Seven quantum particles joined as a network of 14 bonds: bounds from springs

Seven distinguishable particles of mass 1 move in the two-dimensional continuum at zero total momentum. They are bonded along 15, 16, 17, 25, 26, 27, 34, 35, 36, 37, 45, 46, 47, 67, and H = Σpᵢ²/2mᵢ + Σ_bonds v(r), with ħ = 1. Bound the ground-state energy E for v = √r and v = r⁶.

Bounds are rounded outwards (lower ones down, upper ones up), and the constants in their formulas in the safe direction. Percentages come from the printed numbers.

If the kinetic energy is at least Σap², with each p conjugate to its bond, then E is at least the sum of the lowest levels e(a) of ap² + v. The naive split divides each particle's 1/2m equally among its bonds. Any springs kr²/2 on the bonds give a split that wastes nothing: if their ground state has ⟨r²⟩ = D on a bond, then a = kD²/2 and p = Σₗ⟨rₗ·r⟩pₗ/⟨r²⟩ (optimized Hall–Post). In the tables D, a and e are rounded down in turn, and sums count each bond of a row. For k = 1 the normal modes' z = ω² solve (z − 3)²(z − 4)(z − 5)(z − 6)(z − 7) = 0, and are 3, 3, 4, 5, 6, 7, so Σω = ΣD ≈ 12.80.
bonds | naive a | D | a
15, 25 | 1/6 + 1/8 = 7/24 | 0.98682 | 0.48690
16, 17, 26, 27 | 1/6 + 1/10 = 4/15 | 0.94094 | 0.44268
34 | 1/8 + 1/8 = 1/4 | 0.89442 | 0.39999
35, 45 | 1/8 + 1/8 = 1/4 | 0.92175 | 0.42481
36, 37, 46, 47 | 1/8 + 1/10 = 9/40 | 0.87588 | 0.38358
67 | 1/10 + 1/10 = 1/5 | 0.81649 | 0.33332

For v = √r, scaling gives e(a) ≥ 1.51575 a^(1/5). The best springs obey k ∝ 1/D^(3/4), solved by iteration (0.06 s) and rounded.
bond | naive e | e at k = 1 | tuned k | D | a | e
15 (×2) | 1.184 | 1.31254 | 0.84 | 1.06239 | 0.47404 | 1.30554
16 (×4) | 1.163 | 1.28779 | 0.88 | 0.99730 | 0.43762 | 1.28483
34 | 1.148 | 1.26193 | 0.93 | 0.92648 | 0.39913 | 1.26139
35 (×2) | 1.148 | 1.27722 | 0.9 | 0.97118 | 0.42443 | 1.27699
36 (×4) | 1.124 | 1.25140 | 0.95 | 0.90477 | 0.38883 | 1.25481
67 | 1.098 | 1.21674 | 1 | 0.84066 | 0.35335 | 1.23102
Summing over bonds gives E ≥ 16.058 (naive), 17.81495 (k = 1) and 17.81603 (tuned k). Parabolas α + 0.405 kr²/2 that touch v lie above it, so envelope theory gives Σα + Σω ≤ 11.634 + 12.184 × √0.405, and E ≤ 19.388. A Gaussian with variances sD has ⟨H⟩ ≤ 3.0460/s + 14.933 s^(1/4), so E ≤ 17.922 at s = 0.85. Write it as exp(−ρ²/4s). Any function of this hyperradius ρ sees at most −1.0154∇² + 8.1513 √ρ in 12 dimensions, the operator that reproduces those terms, so E ≤ 17.898.
Thus 17.81603 ≤ E ≤ 17.898. Relative to the best upper bound, the three splits fall short by 10%, 0.46% and 0.46%, and the envelope misses by 8.3%. Tuning the springs closes 1% of the gap left at k = 1.

For v = r⁶, scaling gives e(a) ≥ 2.60938 a^(3/4). The best springs obey k ∝ D², solved by iteration (0.06 s) and rounded.
bond | naive e | e at k = 1 | tuned k | D | a | e
15 (×2) | 1.035 | 1.5209 | 1 | 1.00153 | 0.50153 | 1.5551
16 (×4) | 0.968 | 1.4161 | 0.95 | 0.97396 | 0.45058 | 1.4350
34 | 0.922 | 1.3124 | 0.9 | 0.94702 | 0.40358 | 1.3212
35 (×2) | 0.922 | 1.3730 | 0.92 | 0.95994 | 0.42388 | 1.3707
36 (×4) | 0.852 | 1.2718 | 0.87 | 0.93299 | 0.37865 | 1.2595
67 | 0.780 | 1.1446 | 0.77 | 0.87874 | 0.29729 | 1.0505
Summing over bonds gives E ≥ 12.896 (naive), 18.9964 (k = 1) and 19.0013 (tuned k). Parabolas α + 2.45 kr²/2 that touch v lie below it, so envelope theory gives Σα + Σω ≥ −6.390 + 12.246 × √2.45, and E ≥ 12.778. A Gaussian with variances sD has ⟨H⟩ ≤ 3.0616/s + 588.03 s³, so E ≤ 20.001 at s = 0.204. Functions of its hyperradius see at most −1.0206∇² + 0.21877 ρ⁶ in 12 dimensions, so E ≤ 19.664.
Thus 19.0013 ≤ E ≤ 19.664. Relative to the best upper bound, the three splits fall short by 34%, 3.4% and 3.4%, and the envelope misses by 35%. Tuning the springs closes under 1% of the gap left at k = 1.